Weighted clusters for the spin-1/2 Heisenberg model in a field on the J₁–J₂ body-centred cubic lattice, J = (1, 1), h = 5

Spins 1/2 sit on the infinite J₁–J₂ body-centred cubic lattice. Its 3D cell has one site (A), and A(1,0,0) is A shifted by (1,0,0) cells. Each cell's seven bonds form two symmetry classes:
class 1, J₁ = 1: A–A(1,0,0), A–A(0,1,0), A–A(0,0,1), A–A(1,1,1) (first neighbours, making a connected net)
class 2, J₂ = 1: A–A(1,1,0), A–A(1,0,1), A–A(0,1,1) (second neighbours, making separate nets)
H = Σ J Sᵢ·Sⱼ − h Σ Sᶻᵢ counts each bond once, with h = 5 and ħ = 1. Bound the ground-state energy per site, e.

Bounds are rounded outwards (lower ones down, upper ones up), and a tiny safety margin can shift even round values. Unless stated otherwise, gaps and percentages come from the printed numbers.

Let c₁, c₂ be the means of ⟨S·S⟩ over each class and m that of ⟨Sᶻ⟩ over the sites. Then e = 4c₁ + 3c₂ − 5m. Let each bond take the field (5/14)|J| from each end. One bond splits by its total Sᶻ, with levels −0.75, 0.25, −3/28, 17/28. Term by term, e ≥ −7 × 0.75 = −5.2500.

Any state bounds e from above. These repeat a unit along the given cell vectors, perhaps with commuting or disjoint gates on top, so that interval arithmetic can evaluate them on the infinite lattice.
optimized unit | repeated by | e ≤
four unentangled spins | (1,1,2) (1,−1,0) (0,1,−1) | −1.375 + 10⁻⁶
four spins with 28 commuting gates exp(−iθSᶻSᶻ), one a bond, in local axes | (1,1,2) (1,−1,0) (0,1,−1) | −1.4632
one 16-site cluster | (2,2,0) (2,0,2) (0,2,2) | −1.4263
one 16-site cluster joined by four 4-site gates | (2,2,0) (2,0,2) (0,2,2) | −1.4438

For Anderson's cluster bound, spread one cell's total couplings, 4 for c₁, 3 for c₂ and −5 for m, over the matching terms in a cluster, to make an operator W. Averaged over its symmetry copies, ⟨W⟩ = e in the ground state, so e ≥ λ for its lowest eigenvalue λ. The weights can be tuned, and other terms added with weights that cancel over equivalent places, since neither changes that average. These are six of 50 clusters tried with tuned weights, each the best trade-off of bound and simplicity in its size range, except IV, picked as a weaker contrast:
I, a triangle with two of its 25 neighbours: A, A(1,0,0), A(0,0,−1), A(1,1,0), A(0,−1,−1)
II, a triangle with four of its 25 neighbours: A, A(1,0,0), A(0,0,−1), A(1,1,0), A(0,−1,−1), A(1,0,1), A(−1,0,−1)
III, a triangle with six of its 25 neighbours: A, A(1,0,0), A(0,0,−1), A(1,1,0), A(0,−1,−1), A(0,1,0), A(0,−1,0), A(1,1,1), A(−1,−1,−1)
IV, A with eight of its 14 neighbours: A, A(1,0,0), A(−1,0,0), A(0,1,0), A(0,−1,0), A(0,0,1), A(0,0,−1), A(1,1,1), A(−1,−1,−1)
V, A with eleven of its 14 neighbours: A, A(−1,0,0), A(1,0,0), A(0,−1,0), A(0,0,−1), A(1,1,1), A(0,1,0), A(0,0,1), A(−1,−1,−1), A(−1,−1,0), A(−1,0,−1), A(0,1,1)
VI, a triangle with eleven of its 25 neighbours: A, A(1,0,0), A(0,0,−1), A(1,0,−1), A(1,1,0), A(0,−1,−1), A(1,0,1), A(−1,0,−1), A(0,1,0), A(0,−1,0), A(1,1,1), A(−1,−1,−1), A(−1,−1,0), A(0,1,1)

The table has certified lower bounds on e, with the number of free weights in brackets. The gap is from a row's best bound to the best trial state's energy, relative to that energy's magnitude, 1.4632.
cluster | sites | bonds by class | equal weights | tuned weights | added pair terms | added three-site terms | gap | seconds
I | 5 | 6+3 | −2.2501 | −2.0014 (4) | −1.9984 (8) | −1.9745 (15) | 35% | 0.1
II | 7 | 8+5 | −2.4726 | −1.8215 (7) | −1.8083 (17) | −1.7409 (41) | 19% | 0.5
III | 9 | 14+9 | −1.9314 | −1.7282 (9) | −1.7157 (25) | −1.6905 (89) | 16% | 2
IV | 9 | 8+12 | −2.4445 | −1.9124 (1) | none free | none free | 31% | 1
V | 12 | 20+15 | −1.9162 | −1.6719 (14) | −1.6601 (46) | −1.6336 (214)* | 12% | 43
VI | 14 | 26+15 | −2.0488 | −1.6099 (19) | −1.5915 (73) | not run | 8.8% | 33
A * marks a search that stopped early. On VI, tuned weights close 75% of the gap from −2.0488 and added pair terms 3.1%. The 7 sites of II beat the 9 of IV by 0.1715.

Number the sites of V from 1 to 12. Each row's terms share its weight evenly.
for | terms | equal weight | mean in a ground state of that W | tuned weight
c₁ | 1–2 | 0.2 | −0.047 | 0.462
c₁ | 1–3 | 0.2 | −0.248 | 0.08
c₁ | 1–4, 1–5, 1–6 | 0.6 | −0.201 | 0.551
c₁ | 1–7, 1–8, 1–9 | 0.6 | −0.131 | 0.943
c₁ | 2–10, 2–11, 2–12 | 0.6 | 0.029 | 0.597
c₁ | 4–10, 5–11, 6–12 | 0.6 | 0.164 | 0.38
c₁ | 7–11, 7–12, 8–10, 8–12, 9–10, 9–11 | 1.2 | 0.095 | 0.987
c₂ | 1–10, 1–11, 1–12 | 0.6 | −0.320 | 0.578
c₂ | 2–7, 2–8, 2–9 | 0.6 | −0.338 | 0.953
c₂ | 3–4, 3–5, 3–6 | 0.6 | −0.035 | 0.304
c₂ | 4–8, 4–9, 5–7, 5–9, 6–7, 6–8 | 1.2 | −0.186 | 1.165
m | 1 | −5/12 | −0.375 | −0.84
m | 2 | −5/12 | 0.070 | −0.759
m | 3 | −5/12 | 0.372 | −0.17
m | 4, 5, 6 | −1.25 | 0.301 | −0.961
m | 7, 8, 9 | −1.25 | 0.197 | −1.551
m | 10, 11, 12 | −1.25 | 0.480 | −0.719
Equal weights let m be −0.375 on site 1 but 0.480 on the equivalent site 10. Tuning gives these two terms the weights −0.84 and −0.24, and both means become 0.195 in a mixture of the tuned W's lowest states. For total Sᶻ = 1, 2, 3, 4, 5, W's lowest levels are −1.6716, −1.6720, −1.6720, −1.6024, −1.4123, and no other sector goes below the least of them. With these rounded weights, interval Cholesky factorization proves W ≥ −1.6721, so e ≥ −1.6721. The table's −1.6719 comes from a separate certificate, with the weights tuned to seven decimals.

That optimum still tells apart operators that the lattice makes equivalent. Added terms equalize the sets (a), (b) and (c) in turn, each the best of up to four tried, using 13 of the 32 further free weights.
set | added terms | mean just before its turn | weight
(a) | SˣSˣ + SʸSʸ on 1–10, 1–11, 1–12 | −0.198 | 0.79
(a) | SˣSˣ + SʸSʸ on 2–7, 2–8, 2–9 | −0.215 | 0.01
(a) | SˣSˣ + SʸSʸ on 3–4, 3–5, 3–6 | −0.223 | −0.39
(a) | SˣSˣ + SʸSʸ on 4–8, 4–9, 5–7, 5–9, 6–7, 6–8 | −0.220 | −0.41
(b) | SˣSˣ + SʸSʸ on 2–4, 2–5, 2–6 | 0.177 | 0.01
(b) | SˣSˣ + SʸSʸ on 3–7, 3–8, 3–9 | 0.167 | −0.13
(b) | SˣSˣ + SʸSʸ on 4–5, 4–6, 5–6 | 0.185 | −0.1
(b) | SˣSˣ + SʸSʸ on 7–8, 7–9, 8–9 | 0.178 | 0.03
(b) | SˣSˣ + SʸSʸ on 10–11, 10–12, 11–12 | 0.219 | 0.19
(c) | Sᶻ₁Sᶻ₂ | 0.024 | 0.01
(c) | Sᶻ₁Sᶻ₃ | 0.039 | 0.2
(c) | Sᶻ₁Sᶻ₆, Sᶻ₁Sᶻ₄, Sᶻ₁Sᶻ₅ | 0.029 | 0.48
(c) | Sᶻ₁Sᶻ₇, Sᶻ₁Sᶻ₈, Sᶻ₁Sᶻ₉ | 0.028 | 0.32
(c) | Sᶻ₂Sᶻ₁₂, Sᶻ₂Sᶻ₁₀, Sᶻ₂Sᶻ₁₁ | 0.024 | −0.28
(c) | Sᶻ₄Sᶻ₁₀, Sᶻ₅Sᶻ₁₁, Sᶻ₆Sᶻ₁₂ | 0.016 | −0.23
(c) | Sᶻ₇Sᶻ₁₂, Sᶻ₈Sᶻ₁₂, Sᶻ₉Sᶻ₁₀, Sᶻ₉Sᶻ₁₁, Sᶻ₈Sᶻ₁₀, Sᶻ₇Sᶻ₁₁ | 0.019 | −0.5
The 17 earlier weights are now 0.47, 0.07, 0.52, 0.92, 0.6, 0.41, 1.01, 0.17, 0.81, 0.62, 1.4, −1.01, −0.63, −0.32, −1.17, −1.5, −0.37. With this rounding, W ≥ −1.6613, so e ≥ −1.6613, a gain of 0.0108. With unrounded weights, the three steps bring 24%, 36% and 40% of the gain. The table's −1.6601 comes from a separate certificate, with all 46 free weights tuned to seven decimals.

The best lower bound is the table's entry for VI with added pair terms, whose certificate isn't printed. So −1.5915 ≤ e ≤ −1.4632, which is 0.0882 to 0.2165 below the unentangled state's −1.375.
uncertified mean | optimum of cluster VI | best trial state | difference × coefficient in e
c₁ | 0.0166 | 0.0420 | 0.1016
c₂ | −0.1957 | −0.1654 | 0.0909
m | 0.2141 | 0.2270 | −0.0645
The last column adds up to 0.1280, which differs from cluster VI's gap of 0.1283 owing to rounding.

Retuning cluster V, without added terms, at other values of h gives these bounds, beside its uncertified means:
h | e ≥ | c₁ | c₂ | m
2 | −1.2802 | −0.02 | −0.35 | 0.07
3 | −1.3748 | −0.02 | −0.32 | 0.11
4 | −1.4996 | −0.01 | −0.29 | 0.14
6 | −1.8899 | 0.03 | −0.19 | 0.24
7 | −2.1539 | 0.06 | −0.14 | 0.28
9 | −2.8336 | 0.16 | 0.07 | 0.41
Used as a trial state at another h, the original ground state has energy e + (−m)(h − 5), which can't be below that row's bound. Since e ≤ −1.4632, h = 9 gives m ≤ (−2.8336 + 1.4632)/(−4) ≤ 0.343 and h = 2 gives m ≥ (−1.2802 + 1.4632)/3 ≥ 0.061.